Casimir bounds for Ni₁₁Cu₅ as a 16-site fragment of the honeycomb lattice

Sites 1, 2, 4, 5, 7, 8, 9, 12, 13, 15, 16 are Ni²⁺ (s = 1); sites 3, 6, 10, 11, 14 are Cu²⁺ (s = 1/2). H = Σ J Sᵢ·Sⱼ over 17 bonds (model values, cm⁻¹):
J = 40 on 3–4, 3–7, 5–6, 7–11, 11–12, 13–14
J = 30 on 6–10, 10–14
J = −8 on 1–2, 2–4, 4–8, 5–9, 8–9, 8–12, 9–13, 12–15, 15–16
Bound E₀, the lowest of its 5,668,704 energies, by splitting H into solvable pieces.

Bounds are rounded outwards (lower ones down, upper ones up). Gaps, the slack and its shares come from the printed numbers.

If H is a sum of pieces, E₀ is at least the sum of their lowest eigenvalues. S(A) sums the spins on the sites A, so S(A)² = Σ s(s+1) + 2Σ Sᵢ·Sⱼ. Two such spins of sizes a and b, coupled to c (written a ⊗ b → c), have S(A)·S(B) = [c(c+1) − a(a+1) − b(b+1)]/2. Images are under the 4 symmetries generated by (5 13)(6 14) and (1 16)(2 15)(3 11)(4 12).

Minimizing each bond, E₀ ≥ −9×8×1×1 − 6×40×(1/2)×(1 + 1) − 2×30×(1/2)×(1/2 + 1) = −357. That would need S₃·S(4,7) = −2×1 = −2, below its minimum −1.5.

A star is a site with some of its neighbours. A linear program shares the couplings among stars:
  40 S₃·S(4,7) ≥ −40×(1/2)×(2 + 1) = −60; likewise S₁₁·S(7,12)
  30 S₆·S(5,10) ≥ −30×(1/2)×(3/2 + 1) = −37.5; likewise S₁₄·S(10,13)
  −8 S₁·S₂ ≥ −8×1×1 = −8; likewise S₁₅·S₁₆
  −8 S₂·S₄ ≥ −8×1×1 = −8; likewise S₁₂·S₁₅
  −8 S₄·S₈ ≥ −8×1×1 = −8; likewise S₈·S₁₂
  10 S₅·S₆ ≥ −10×(1/2)×(1 + 1) = −10; likewise S₁₃·S₁₄
  −8 S₅·S₉ ≥ −8×1×1 = −8; likewise S₉·S₁₃
  −8 S₈·S₉ ≥ −8×1×1 = −8
Pairs in several pieces get their full J: 30 + 10 = 40 on 5–6 (and pairs equivalent by symmetry). So E₀ ≥ −2×60 − 2×37.5 − 2×8 − 2×8 − 2×8 − 2×10 − 2×8 − 8 = −287.

Any state's mean energy bounds E₀ from above. A collinear state with 3, 6, 11, 14 down satisfies every bond and gives −6×20 − 9×8 − 2×7.5 = −207. In a coupled state Sᵢ acts as gᵢS(A) (projection theorem), with g = 1 at first. Joining A to B adds the energy K times the product S(A)·S(B), where K = Σ J gᵢgⱼ over the bonds between them:
  Align S(1,2,8,9,15,16) to 6: g = 1/6, inner bonds −3×8×1 = −24.
  Align S(5,10) to 3/2: g = 1/3 for s = 1/2 and 2/3 for s = 1.
  Align S(7,12) to 2: g = 1/2.
  S(7,12) with S₁₁, 2 ⊗ 1/2 → 3/2: product (3.75 − 6 − 0.75)/2 = −1.5, K = 2×40×(1/2) = 40, energy −60; g scales by (6 − 1.5)/3.75 = 6/5 and −1/5.
  S(5,10) with S₆, 3/2 ⊗ 1/2 → 1: product (2 − 3.75 − 0.75)/2 = −1.25, K = 40×(2/3) + 30×(1/3) = 110/3, energy −275/6; g scales by (3.75 − 1.25)/2 = 5/4 and −1/4.
  S₄ with S(7,11,12), 1 ⊗ 3/2 → 5/2: product (8.75 − 2 − 3.75)/2 = 1.5, K = 0, energy 0; g scales by (2 + 1.5)/8.75 = 2/5 and 3/5.
  S₃ with S(4,7,11,12), 1/2 ⊗ 5/2 → 2: product (6 − 0.75 − 8.75)/2 = −1.75, K = 40×(2/5) + 40×(9/25) = 30.4, energy −53.2; g scales by (0.75 − 1.75)/6 = −1/6 and 7/6.
  S₁₃ with S₁₄, 1 ⊗ 1/2 → 1/2: product (0.75 − 2 − 0.75)/2 = −1, K = 40, energy −40; g scales by (2 − 1)/0.75 = 4/3 and −1/3.
  S(3,4,7,11,12) with S(5,6,10), 2 ⊗ 1 → 3: product (12 − 6 − 2)/2 = 2, K = 0, energy 0; g scales by (6 + 2)/12 = 2/3 and 1/3.
  S(1,2,8,9,15,16) with S(3…7,10,11,12), 6 ⊗ 3 → 9: product (90 − 42 − 12)/2 = 18, K = −2×8×(1/6)×(14/45) − 2×8×(1/6)×(7/25) − 8×(1/6)×(5/18) = −146/75, energy −35.04; g scales by (42 + 18)/90 = 2/3 and 1/3.
  S(1…12,15,16) with S(13,14), 9 ⊗ 1/2 → 19/2: product (99.75 − 90 − 0.75)/2 = 4.5, K = −8×(1/9)×(4/3) + 30×(−1/3)×(5/108) = −89/54, energy −89/12.
So E₀ ≤ −24 − 60 − 275/6 − 53.2 − 40 − 35.04 − 89/12 = −265.49, with S = 19/2.

method | certified E₀ | relative gap to −276.19
17 bonds | ≥ −357.00 | 29%
+ 26 stars | ≥ −287.00 | 3.9%
+ mixtures of S(A)², S(B)², S(A)·S(B) on pairs, ≤ 6 connected sites, stars or bicliques (0.4 s) | ≥ −287.00 | 3.9%
SDP, ⟨O†O⟩ ≥ 0 for O linear in the spins (58 moments, <0.1 s) | ≥ −482.94 | 75%
SDP, O quadratic (2417 moments, 7 s) | ≥ −276.85 | 0.24%
collinear | ≤ −207.00 | 25%
coupled | ≤ −265.49 | 3.9%
matrix-product state (18 multiplets kept, S = 19/2, 1 s) | ≤ −276.19 | 0

Uncertified ⟨Sᵢ·Sⱼ⟩, averaged over images, in the matrix-product state (coupled state in brackets): 1.000 (1.000) on 1–2, 0.928 (0.887) on 2–4, −0.733 (−0.725) on 3–4, −0.738 (−0.690) on 3–7, 0.930 (0.887) on 4–8, −0.902 (−0.917) on 5–6, 0.849 (0.750) on 5–9, −0.318 (−0.243) on 6–10, 0.996 (1.000) on 8–9. The last split's slack, −276.19 + 287 = 10.81, divides among its pieces by how far their means in that state (from unrounded correlations) exceed their minima:
piece | mean | minimum | share with images
−8 S₅·S₉ | −6.8 | −8 | 22%
40 S₃·S(4,7) | −58.84 | −60 | 21%
10 S₅·S₆ | −9.02 | −10 | 18%
30 S₆·S(5,10) | −36.60 | −37.5 | 17%
−8 S₂·S₄ | −7.42 | −8 | 11%
−8 S₄·S₈ | −7.44 | −8 | 10%
−8 S₈·S₉ | −7.969 | −8 | <0.5%
−8 S₁·S₂ | −7.997 | −8 | <0.5%
Rounding makes the shares total 99%.